A sum of squares for free fermions on a graph of six sites and eight bonds

The c are fermion operators, and n = c†c. There are N particles. Enclose the lowest eigenvalue E₀ of
  (a) H = n₂ + n₃ − n₅ − n₆ + (2c†₁c₂ + 2c†₁c₃ + 2c†₂c₃ + 2c†₂c₄ + 2c†₃c₄ + 2c†₃c₅ + 2c†₃c₆ + 2c†₅c₆ + h.c.); N = 4
  (b) H = 2n₂ − n₅ − n₆ − (2c†₁c₂ + c†₁c₃ + 2c†₂c₃ + 2c†₂c₄ + c†₃c₄ − c†₃c₅ − c†₃c₆ + 2c†₅c₆ + h.c.); N = 4

Bounds are rounded outwards (lower ones down, upper ones up). Unless stated otherwise, percentages come from the rounded numbers as printed.

(a) The aim is to write the energy as a constant plus squares A†A, whose means cannot be negative. H is unchanged by complex conjugation and the site permutations (1 4) and (5 6). Average the ground state over the group that these generate, and write ≃ between operators that then have equal means. Then H ≃ n₂ + n₃ − 2n₅ + 8c†₁c₂ + 8c†₁c₃ + 4c†₂c₃ + 8c†₃c₅ + 4c†₅c₆. Take
  A₁ = 2c₁ + 2c₂ + 3c₃ + 2c₄ + c₅ + c₆
    A₁†A₁ = 4n₁ + 4n₂ + 9n₃ + 4n₄ + n₅ + n₆ + (4c†₁c₂ + 6c†₁c₃ + 4c†₁c₄ + 2c†₁c₅ + 2c†₁c₆ + 6c†₂c₃ + 4c†₂c₄ + 2c†₂c₅ + 2c†₂c₆ + 6c†₃c₄ + 3c†₃c₅ + 3c†₃c₆ + 2c†₄c₅ + 2c†₄c₆ + c†₅c₆ + h.c.) ≃ 8n₁ + 4n₂ + 9n₃ + 2n₅ + 16c†₁c₂ + 24c†₁c₃ + 8c†₁c₄ + 16c†₁c₅ + 12c†₂c₃ + 8c†₂c₅ + 12c†₃c₅ + 2c†₅c₆
  A₂ = 3c†₁ − 2c†₂ + c†₃ − c†₆
    A₂†A₂ = 15 − 9n₁ − 4n₂ − n₃ − n₆ + (6c†₁c₂ − 3c†₁c₃ + 3c†₁c₆ + 2c†₂c₃ − 2c†₂c₆ + c†₃c₆ + h.c.) ≃ 15 − 9n₁ − 4n₂ − n₃ − n₅ + 12c†₁c₂ − 6c†₁c₃ + 6c†₁c₅ + 4c†₂c₃ − 4c†₂c₅ + 2c†₃c₅
  A₃ = 3c†₁ − 6c†₃ + 4c†₄ + 9c†₅ − 3c†₆
    A₃†A₃ = 151 − 9n₁ − 36n₃ − 16n₄ − 81n₅ − 9n₆ + (18c†₁c₃ − 12c†₁c₄ − 27c†₁c₅ + 9c†₁c₆ + 24c†₃c₄ + 54c†₃c₅ − 18c†₃c₆ − 36c†₄c₅ + 12c†₄c₆ + 27c†₅c₆ + h.c.) ≃ 151 − 25n₁ − 36n₃ − 90n₅ + 84c†₁c₃ − 24c†₁c₄ − 84c†₁c₅ + 72c†₃c₅ + 54c†₅c₆
  (Σn − 4) ≃ −4 + 2n₁ + n₂ + n₃ + 2n₅, whose mean is 0
Let W = 3A₁†A₁ + 6A₂†A₂ + A₃†A₃ + 30(Σn − 4), and compare it with the energy term by term:
operator | coefficient in W | in 15H
c†₁c₂ | 3·16 + 6·12 = 120 | 120
c†₁c₃ | 3·24 + 6·(−6) + 84 = 120 | 120
c†₂c₃ | 3·12 + 6·4 = 60 | 60
c†₃c₅ | 3·12 + 6·2 + 72 = 120 | 120
c†₅c₆ | 3·2 + 54 = 60 | 60
n₂ | 3·4 + 6·(−4) + 30 = 18 | 15
n₃ | 3·9 + 6·(−1) − 36 + 30 = 15 | 15
n₅ | 3·2 + 6·(−1) − 90 + 30·2 = −30 | −30
n₁ | 3·8 + 6·(−9) − 25 + 30·2 = 5 | 0
c†₁c₄ | 3·8 − 24 = 0 | 0
c†₁c₅ | 3·16 + 6·6 − 84 = 0 | 0
c†₂c₅ | 3·8 + 6·(−4) = 0 | 0
1 | 6·15 + 151 + 30·(−4) = 121 | 0
So 15H ≃ W − 121 − 5n₁ − 3n₂. As ⟨W⟩ ≥ 0 and products of n's have means in [0, 1] and the other terms in [−½, ½], E₀ ≥ (−121 − 5 − 3)/15 = −43/5 = −8.6.

For an upper bound, fill the orthogonal orbitals (−1, 0, 0, 1, −1, 1), (−1, 0, 0, 1, 1, −1), (−1, 0, 2, −1, −1, −1) and (−2, 3, −1, −2, 1, 1). Then γᵢⱼ = ⟨c†ᵢcⱼ⟩ is the sum of vᵢvⱼ/|v|² over the orbitals v, so γ₁₁ = γ₄₄ = 33/40, γ₂₂ = 9/20, γ₃₃ = 11/20, γ₅₅ = γ₆₆ = 27/40, γ₁₂ = γ₂₄ = γ₃₅ = γ₃₆ = −3/10, γ₁₃ = γ₂₃ = γ₃₄ = −3/20, γ₅₆ = −13/40. This gives 16·(−3/10) + 12·(−3/20) + 4·(−13/40) = −79/10 from the hopping and 9/20 + 11/20 − 2·(27/40) = −7/20 from the site terms. So ⟨H⟩ = −33/4 = −8.25.

Hence −8.6 ≤ E₀ ≤ −8.25, a gap of 4.4% of the energy that the trial state gains by hopping (7.9). Numerically (uncertified) E₀ ≈ −8.2859, so the lower bound has 90% of the slack. Of the unrounded lower bound's slack in the ground state, in shares rounded to add up, the squares in turn hold 23%, 27%, under 1%, and the leftover terms 50%.

(b) Average as before. Then H ≃ 2n₂ − 2n₅ − 8c†₁c₂ − 4c†₁c₃ − 4c†₂c₃ + 4c†₃c₅ − 4c†₅c₆. Take
  A₁ = 5c₁ − 11c₂ + 4c₃ + 4c₄
    A₁†A₁ = 25n₁ + 121n₂ + 16n₃ + 16n₄ − (55c†₁c₂ − 20c†₁c₃ − 20c†₁c₄ + 44c†₂c₃ + 44c†₂c₄ − 16c†₃c₄ + h.c.) ≃ 41n₁ + 121n₂ + 16n₃ − 198c†₁c₂ + 72c†₁c₃ + 40c†₁c₄ − 88c†₂c₃
  A₂ = 8c†₁ + 5c†₂ + 5c†₃ + c†₄
    A₂†A₂ = 115 − 64n₁ − 25n₂ − 25n₃ − n₄ − (40c†₁c₂ + 40c†₁c₃ + 8c†₁c₄ + 25c†₂c₃ + 5c†₂c₄ + 5c†₃c₄ + h.c.) ≃ 115 − 65n₁ − 25n₂ − 25n₃ − 90c†₁c₂ − 90c†₁c₃ − 16c†₁c₄ − 50c†₂c₃
  A₃ = 2c†₃ − 3c†₅ − 6c†₆
    A₃†A₃ = 49 − 4n₃ − 9n₅ − 36n₆ + (6c†₃c₅ + 12c†₃c₆ − 18c†₅c₆ + h.c.) ≃ 49 − 4n₃ − 45n₅ + 36c†₃c₅ − 36c†₅c₆
  (Σn − 4) ≃ −4 + 2n₁ + n₂ + n₃ + 2n₅, whose mean is 0
Let W = A₁†A₁ + 4A₂†A₂ + 8A₃†A₃ + 116(Σn − 4):
operator | in W | in 72H
c†₁c₂ | −198 + 4·(−90) = −558 | −576
c†₁c₃ | 72 + 4·(−90) = −288 | −288
c†₂c₃ | −88 + 4·(−50) = −288 | −288
c†₃c₅ | 8·36 = 288 | 288
c†₅c₆ | 8·(−36) = −288 | −288
n₂ | 121 + 4·(−25) + 116 = 137 | 144
n₅ | 8·(−45) + 116·2 = −128 | −144
n₁ | 41 + 4·(−65) + 116·2 = 13 | 0
c†₁c₄ | 40 + 4·(−16) = −24 | 0
n₃ | 16 + 4·(−25) + 8·(−4) + 116 = 0 | 0
1 | 4·115 + 8·49 + 116·(−4) = 388 | 0
So 72H ≃ W − 388 − 13n₁ + 7n₂ − 16n₅ − 18c†₁c₂ + 24c†₁c₄. Thus E₀ ≥ (−388 − 13 − 16 − 9 − 12)/72 = −73/12 ≥ −6.0834.

For an upper bound, take the state (unnormalized; a ket lists its sites' occupations, and its own creation operators stand in the order of those sites):
  |111010⟩ − |111001⟩ + 4|110011⟩ − 2|101110⟩ + 2|101101⟩ + 4|101011⟩ + 7|100111⟩ − |011110⟩ + |011101⟩ + 4|010111⟩ + 4|001111⟩ on sites 1, 2, 3, 4, 5 and 6, with ⟨c†₁c₂⟩ = ⟨c†₂c₃⟩ = ⟨c†₂c₄⟩ = 32/125, ⟨c†₁c₃⟩ = ⟨c†₃c₄⟩ = 28/125, ⟨c†₃c₅⟩ = ⟨c†₃c₆⟩ = −22/125, ⟨c†₅c₆⟩ = −6/125, ⟨n₂⟩ = 36/125, ⟨n₅⟩ = ⟨n₆⟩ = 119/125
This gives −12·(32/125) − 4·(28/125) + 4·(−22/125) − 4·(−6/125) = −112/25 from the hopping and 2·(36/125) − 2·(119/125) = −166/125 from the site terms. So ⟨H⟩ = −5.808.

Hence −6.0834 ≤ E₀ ≤ −5.808, a gap of 6.1% of the energy that the trial state gains by hopping (4.48). Numerically E₀ ≈ −5.8401, so the lower bound has 88% of the slack. The squares hold 7%, under 1%, 2%, and the leftover terms 91%.